Bounds on the spin states of a dimer of σ-bonded four-orbital ions with four electrons

The cluster has eight orbitals and four electrons, with model parameters in eV:
- ions A and B: orbitals σ, a, b and c at ε = 0, with a, b and c raised by 0.5; U = 2, J = 0.3
Each atom has Σ εᵢnᵢ + U Σ nᵢ↑nᵢ↓, plus Kanamori's (U − 5J/2)nᵢnⱼ − 2J Sᵢ·Sⱼ + J(c†ᵢ↑c†ᵢ↓cⱼ↓cⱼ↑ + h.c.) for each pair of its orbitals. The hopping −t Σσ (c†ᵢσ cⱼσ + h.c.) has t = 1.4 for A(σ)–B(σ).

E(S) is this finite model's lowest energy with total spin S, measured from 3.2 eV, the rounded minimum without hopping. Which spin is lowest, and how much of the Hilbert space does a proof need?

Bounds are rounded outwards (lower ones down, upper ones up, after a tiny safety margin that can shift even round values). Unless stated otherwise, differences and percentages come from the printed numbers, and those marked ≤ are rounded up.

Write n(s) for an atom with n electrons and spin s. The atomic multiplets used below are
- A and B: 1(1/2) at 0.5; 2(1) at 1.6 and 2.1; 2(0) at 2.2; 3(3/2) at 4.3; 3(1/2) at 4.874, 5.7 and 6.426

Sort the states of spin S into classes by the multiplet on each atom, merging classes that differ by a symmetry of the bond pattern. If a state's parts have lengths xₖ, then ⟨H⟩ ≥ Σ fₖxₖ² − 2Σ τₖₗxₖxₗ, where fₖ is class k's atomic energy and τₖₗ, for l < k, is the norm of the hopping between two classes. So this comparison matrix's lowest eigenvalue bounds E(S) from below. H also conserves the parity of the electron count in each of {A(σ), B(σ)}, A(a), A(b), A(c), B(a), B(b) and B(c), so each parity sector can have its own matrix, and E(S) is at least the least of their bounds. Numerically a lowest state lies in (even, odd, even, even, even, even, odd) for S = 0, (even, even, even, odd, even, even, odd) for S = 1 and (odd, even, even, odd, odd, even, odd) for S = 2. There the matrix has five classes for S = 0, five classes for S = 1 and two classes for S = 2.

class | A B | f | τ to earlier rows, S = 0 | τ to earlier rows, S = 1 | τ to earlier rows, S = 2 | x² at the bound, S = 0 | true weight
1 | 2(1) 2(1) | 0 | – | – | no such state | 0.609 | 0.609
2 | 2(1) 2(1) | 0.5 | no such state | no such state | – | – | –
3 | 2(1) 2(0) | 0.6 | no such state | – | no such state | – | –
4 | 2(0) 2(0) | 1.2 | – | no such state | no such state | 0.071 | 0.071
5 | 3(3/2) 1(1/2) | 1.6 | no such state | no such state | 1.40 to 2 | – | –
6 | 3(1/2) 1(1/2) | 2.174 | 2.32 to 1, 1.34 to 4 | 1.90 to 1, 1.90 to 3 | no such state | 0.306 | 0.306
7 | 3(1/2) 1(1/2) | 3 | – | – | no such state | <10⁻⁵ | <10⁻⁵
8 | 3(1/2) 1(1/2) | 3.726 | 0.691 to 1, 0.399 to 4 | 0.565 to 1, 0.565 to 3 | no such state | 0.014 | 0.014

With their entries unrounded, the matrices' lowest eigenvalues are at least −1.7526, −1.7144 and −0.4542. Next, keep all states below a cut in f. Alone they give an upper bound. Keeping their coupling to the rest, whose own block is replaced by floors from its comparison matrix, gives a lower bound. For S = 0 the cuts keep 34, 225 and 296 of 336 states. The last row is a verified diagonalization, and the others took 0.9 s in all.

method | E(0) | E(1) | E(2)
classes by charge alone | ≥ −2.255 | ≥ −2.504 | ≥ −1.067
classes by multiplet | ≥ −1.753 | ≥ −1.715 | ≥ −0.455
classes by multiplet and parity | ≥ −1.753 | ≥ −1.715 | ≥ −0.455
cut at 1 eV | [−1.753, 0.001] | [−1.715, 0.001] | [−0.455, 0.001]
cut at 3 eV | [−1.753, −1.675] | [−1.715, −1.636] | [−0.455, −0.454]
cut at 6 eV | [−1.753, −1.752] | [−1.715, −1.714] | [−0.455, −0.454]
all states | [−1.7526, −1.7525] | [−1.7144, −1.7143] | [−0.4542, −0.4541]

For S = 0 the multiplet bound in the sector shown is tight to 10⁻⁶ eV before rounding. The ground state is a singlet, and the triplet is 38.1 to 38.3 meV higher. Given its upper bound, the rows down to classes by multiplet already exclude the other spins shown. Successive intervals from S = 0 are in the ratio 1 : 32.99, where a Heisenberg coupling gives 1 : 2 and pure double exchange gives equal ones.

With every hopping scaled, the bound by multiplet and parity and a numerical eigenvector give these brackets.

factor | E(0) | E(1) | E(2) | width/|E(0)|
0.25 | [−0.15839, −0.15838] | [−0.12057, −0.12056] | [−0.00001, 0.00001] | ≤0.01%
0.5 | [−0.57513, −0.57512] | [−0.51694, −0.51693] | [−0.00001, 0.00001] | ≤0.01%
1.5 | [−3.06971, −3.06970] | [−3.04439, −3.04438] | [−1.12083, −1.12082] | ≤0.01%
2 | [−4.42764, −4.42763] | [−4.40909, −4.40908] | [−1.80351, −1.80350] | ≤0.01%